Two electrons on a ring with two barriers

Two electrons (ħ = m = 1) move in the continuum on a ring of circumference 16, with −8 ≤ x ≤ 8, in the potential v(x) = χ[−4.5, −3.5] + 0.5χ[3.75, 4.25], where χ is 1 on its interval and 0 elsewhere. They have the softened Coulomb repulsion w(r) = 2/√(r² + 1) along the chord r = (16/π)|sin(πΔx/16)|. E is the lowest singlet without flux. What does a flux Φ of half a quantum do?

Bounds, including those on w and one-electron levels, are rounded outwards (lower ones down, upper ones up). Tabulated gaps come from the printed numbers.

The lowest one-electron levels are:
Φ | orbital | free wavenumber | energy to first order in v | certified at least
0 | 1 | 0 | 0 + 0.078 | 0.036
0 | 2, 3 | ±(1/8)π | 0.077 + 0.078 ± 0.076 | 0.078, 0.175
0 | 4, 5 | ±(1/4)π | 0.308 + 0.078 ± 0.071 | 0.314, 0.441
½ | 1, 2 | ±(1/16)π | 0.019 + 0.078 ± 0.046 | 0.042, 0.065
Dropping w gives E ≥ 2 × 0.036 = 0.072, and w ≥ w(16/π) ≥ 0.385 raises that to 0.457.

A preliminary trial state gives E ≤ 0.55. Bazley's inequality w ≥ P[P(w + c)⁻¹P]⁻¹P − c holds for any projection P and shift c > 0. If P keeps the orbital products with energy under the cutoff 0.55 + c, all others stay at or above 0.55, and a finite matrix gives the bound. For the orbitals (1,1) alone, ⟨w⟩ ≈ 0.794 would become 1/0.7270 − 0.7 ≈ 0.676 at c = 0.7. The cutoff 1.25 keeps 24 singlets and gives 0.541. The best trial state's main configurations in the first eight orbitals have these uncertified weights.
orbitals | energy | in that matrix's lowest state | in the best trial state
(1,1) | 2 × 0.036 = 0.072 | 0.5446 | 0.5446
(2,2) | 2 × 0.078 = 0.156 | 0.3840 | 0.3840
(1,3) | 0.036 + 0.175 = 0.211 | 0.0471 | 0.0471
(3,3) | 2 × 0.175 = 0.350 | 0.0181 | 0.0181
(1,5) | 0.036 + 0.441 = 0.477 | 0.0033 | 0.0033
(4,4) | 2 × 0.314 = 0.628 | 0.0016 | 0.0016
(3,5) | 0.175 + 0.441 = 0.616 | 0.0009 | 0.0009
all others | – | 0.0004 | 0.0004

Rayleigh–Ritz gives upper bounds, and gaps are relative to w's effect, 0.470.
c | cutoff | states | lower | upper | gap | time
0.7 | 1.25 | 24 | 0.541609 | 0.541636 | 0.0057% | 20 ms
3 | 3.55 | 74 | 0.5416136 | 0.5416187 | 0.0011% | 30 ms
10 | 10.55 | 219 | 0.5416136 | 0.5416185 | 0.0010% | 60 ms
So 0.5416136 ≤ E ≤ 0.5416185. Even without w, the enclosures of the orbital energies would leave a gap of 7.6×10⁻⁶. The trial state has ⟨w⟩ ≈ 0.422 and largest natural occupations 1.176, 0.769, 0.052, 0.003.

The same method encloses the other states.
state | bound without w | main orbitals and weight | lower | upper | minus E
lowest triplet at Φ = 0 | 0.114 | (1,2), 96% | 0.5466054 | 0.5466095 | [0.0049869, 0.0049959]
lowest singlet at Φ = ½ | 0.084 | (1,1), 46% | 0.5464256 | 0.5464296 | [0.0048071, 0.0048160]
lowest triplet at Φ = ½ | 0.107 | (1,2), 95% | 0.5418285 | 0.5418342 | [0.0002100, 0.0002206]
The flux raises the ground state by between 0.0002100 and 0.0002206. The ground state is a singlet at Φ = 0 and a triplet at Φ = ½.

Other repulsions give:
w | ground state at Φ = 0 | at Φ = ½ | shift
0.2/√(r² + 1) | singlet [0.13927, 0.13929] | singlet [0.14935, 0.14936] | [0.01006, 0.01009]
0.5/√(r² + 1) | singlet [0.21525, 0.21527] | triplet [0.22017, 0.22018] | [0.00490, 0.00493]
1/√(r² + 1) | singlet [0.32768, 0.32770] | triplet [0.32906, 0.32907] | [0.00136, 0.00139]
3/√(r² + 1) | singlet [0.75087, 0.75089] | triplet [0.75092, 0.75094] | [0.00003, 0.00007]